A one-dimensional complex ABC with contact forces

The real line holds one particle A of mass 2 and charge −1, one particle B of mass 9 and charge −1 and one particle C of mass 2 and charge 4. H = Σpᵢ²/2mᵢ + Σgᵢⱼδ(xᵢ − xⱼ) over three pairs (ħ = 1), with the charges' products g(AB) = 1, g(AC) = −4 and g(BC) = −4. Is ABC stable, and where is the bottom E of its spectrum?

Decimal bounds, including those on the margin of stability, are rounded outwards (lower ones down, upper ones up). Percentages come from the printed bounds.

A pair of reduced mass μ has the cusp exp(−κ|x|), with κ = −μg: κ(AB) = −1 × 18/11 = −18/11, κ(AC) = 4 × 1 = 4 and κ(BC) = 4 × 18/11 = 72/11. So AC is bound at −½ × 4 × 4 = −8 and BC is bound at −½ × 72/11 × 4 = −144/11.

Hall–Post: the internal kinetic energy is the sum of the pairs' relative ones with weights (mᵢ + mⱼ)/13, and each weight divides that pair's energy. Dropping the AB repulsion leaves E ≥ −8/(4/13) − (144/11)/(11/13) = −5018/121 ≥ −41.4711.

Barta: E is at least the least Hψ/ψ of any positive ψ. The product ψ of the three cusps cancels every δ, and decays in each gap at the rate a = Σκ of the pairs spanning it. With vᵢ = −∂ᵢ ln ψ/mᵢ, the three orderings up to reflection have
ordering | a | v | Hψ/ψ = −Σ½mv² | probability
ABC | 26/11, 116/11 | −13/11, −10/11, 58/11 | −169/121 − 450/121 − 3364/121 = −3983/121 | 27/98
ACB | 26/11, 54/11 | −13/11, −14/11, 6/11 | −169/121 − 196/121 − 162/121 = −527/121 | 29/49
BAC | 54/11, 116/11 | −6/11, −31/11, 58/11 | −162/121 − 961/121 − 3364/121 = −4487/121 | 13/98
The least value, in BAC, proves E ≥ −4487/121 ≥ −37.0827. The probabilities go as 1/Πa, and averaging gives E ≤ −8929/539 ≤ −16.5658.

The v need not be a gradient. Squaring ∂ᵢ + mᵢvᵢ proves E ≥ −max Σ½mv² whenever the separation speeds of two neighbours, before and after their exchange, add up to at least −2g: −2 for AB, 8 for AC and 8 for BC. The optimum rounds to this, with v reversed and negated in mirror images.
ordering | v | Σ½mv²
ABC | −0.96, −0.73, 4.27 | 21.55255
ACB | −3.46, −1.83, 1.17 | 21.48055
BAC | −0.29, −2.52, 3.85 | 21.55135
In ABC, for instance, AB has 0.23 − 2.23 = −2 with BAC and BC has 5 + 3 = 8 with ACB. Hence E ≥ −21.55255.

For an upper bound, let the rate in a gap depend freely on the two groups that it separates: a = 4.1 for A–BC, 7.1 for B–AC and 9.4 for C–AB.
ordering | probability | v | Σ½mv² | contacts Σga
ABC | 0.3447 | −2.05, −53/90, 4.7 | 27.85 | 4.1 − 37.6 = −33.5
ACB | 0.4563 | −2.05, −1.5, 71/90 | 9.253 | −16.4 − 28.4 = −44.8
BAC | 0.1990 | −71/90, −1.15, 4.7 | 26.21 | 7.1 − 37.6 = −30.5
The unrounded entries give E ≤ −19.0199, and sums of 3, 8 and 24 such functions give −19.3960, −19.6771 and −19.7179 (0.47 s).

Against E ≤ −19.7179, relative gaps are 110% for Hall–Post, 88% for Barta and 9.2% for the unrounded v, whose bound is −21.5292 (5 ms). Dropping the AB repulsion lowers that to −23.718. Uncertified, the optimum's multipliers (and the trial state) give probability 0.318 (0.414) to ACB, 0.395 (0.374) to ABC and 0.287 (0.212) to BAC, while ⟨δ⟩ is 1.52 (2.57) for AB, 4.41 (3.93) for AC and 6.74 (6.58) for BC.

Thresholds are −144/11 for A + BC, −8 for B + AC and 0 for C + AB. So ABC is stable, by at least 6.6269 and at most 8.4383, against A + BC.